How low can the lattice energy of rigid-ion MnSiN₂ be, over all crystal structures?

Ions are modelled as classical hard spheres with central point charges: Mn²⁺ of radius 0.85 Å, Si⁴⁺ of radius 0.35 Å and N³⁻ of radius 1.45 Å. Two ions that don't overlap have the energy Z_i Z_j/r, with r in Å, so the unit is e²/(4πε₀ Å), about 14.4 eV. The radii only define a model, which needn't reproduce a real compound. Bound E₀, the infimum of the Ewald energy per formula unit over all periodic arrangements with the composition MnSiN₂, at any density and with any cell.

Bounds are rounded outwards (lower ones down, upper ones up). Gaps come from the printed bounds.

Onsager spreads each charge over its ion's surface. By Newton's theorem no pair energy changes, and the total with the self-energies Z²/(2R) is a nonnegative field energy. So E₀ ≥ −(4/0.85 + 16/0.35 + 18/1.45)/2 ≈ −(4.7059 + 45.7143 + 12.4138)/2 ≥ −31.5. Shells of like sign may overlap, since that only lowers their repulsion. So the cations' shells can grow by δ if the anions' shrink by δ. The best δ solves 4/(0.85 + δ)² + 16/(0.35 + δ)² = 18/(1.45 − δ)², and δ = 0.55 gives E₀ ≥ −(4/1.4 + 16/0.9 + 18/0.9)/2 ≈ −(2.8571 + 17.7778 + 20)/2 ≥ −20.32.

The contact distances are Mn–Mn 1.7, Mn–Si 1.2, Mn–N 2.3, Si–Si 0.7, Si–N 1.8, N–N 2.9, and the radius ratios are 0.59 and 0.24. Each structure type (or its antitype) below has its free parameters tuned within a range and is shrunk until ions touch. Only the nearest shells are listed.
type | N around Mn | N around Si | touching, to 0.5% | volume (Å³) | E, at most
chalcopyrite (c/a = 1.54) | 4 at 2.30, 4 at 3.29 | 4 at 1.81, 4 at 3.58 | Mn–N, Si–N, N–N | 49.3 | −16.02
α-NaFeO₂ (c/a = 5.71) | 6 at 2.30, 6 at 3.71 | 6 at 2.05, 6 at 3.56 | Mn–N, N–N | 40.4 | −15.36
γ-LiFeO₂ (c/a = 1.85) | 6 at 2.30–2.31, 8 at 3.79 | 2 at 1.95, 4 at 2.30 | Mn–N, N–N | 44.9 | −14.93
The first is I-42d with a = 5.036 and c/a = 1.543, Mn at (0, 0, 0), Si at (0, 0, 1/2), N at (0.33, 1/4, 1/8).
The chalcopyrite type lies 4.3 above the better smearing bound. No shells overlap in it, so all of that is field energy.

More generally, replace each pair energy by a smooth h_ij(r) that is no larger beyond contact. If the matrix of Fourier transforms ĥ_ij(k) is positive semidefinite, the sum of h over all pairs and self-pairs is a sum of squares over k, so E₀ ≥ −[h_MnMn(0) + h_SiSi(0) + 2h_NN(0)]/2. A semidefinite program takes h_ij as a Gaussian-smoothed pair energy plus a polynomial in r² times a Gaussian, and interval arithmetic verifies it. Its dual is the relaxed optimum, a set of neighbour shells (uncertified, and counted only above 0.02 neighbours) that no crystal need have. Gaps are relative to the best lattice energy found.
method | N touching Mn | N touching Si | h_MnMn(0), h_SiSi(0), h_NN(0) | lower bound | gap | seconds (per Gaussian width)
ionic radii | – | – | 4.706, 45.714, 6.207 | −31.5 | 97% | –
shifted radii | – | – | 2.857, 17.778, 10.000 | −20.32 | 27% | –
degree 3 | 3.01 | 6.77 | 2.330, 13.035, 9.956 | −17.64 | 10% | 1.4
degree 7 | 2.65 | 5.9 | 2.287, 12.837, 9.523 | −17.09 | 6.7% | 2.2
degree 15 | 2.61 | 5.83 | 2.285, 12.820, 9.486 | −17.04 | 6.4% | 7.5
degree 23 | 2.61 | 5.83 | 2.284, 12.817, 9.487 | −17.04 | 6.4% | 11
So −17.04 ≤ E₀ ≤ −16.02.

nearest shells | relaxed optimum | chalcopyrite type
Mn around Mn | 9.73 at 3.80, 3.18 at 6.00 | 4 at 3.18, 4 at 5.04
Si around Mn | 1.25 at 3.31, 5.72 at 5.46 | 4 at 3.18, 4 at 3.56
N around Mn | 2.61 at 2.30, 4.54 at 3.98 | 4 at 2.30, 4 at 3.29
Si around Si | 10.3 at 2.84, 4.13 at 3.46 | 4 at 3.18, 4 at 5.04
N around Si | 5.83 at 1.80, 17.2 at 3.46 | 4 at 1.81, 4 at 3.58
N around N | 12.9 at 2.90, 11.5 at 4.48 | 4 at 2.90, 2 at 3.05
Without the hard cores between like charges, the bound falls to −18.14, and the optimum has N–N pairs at 2.35.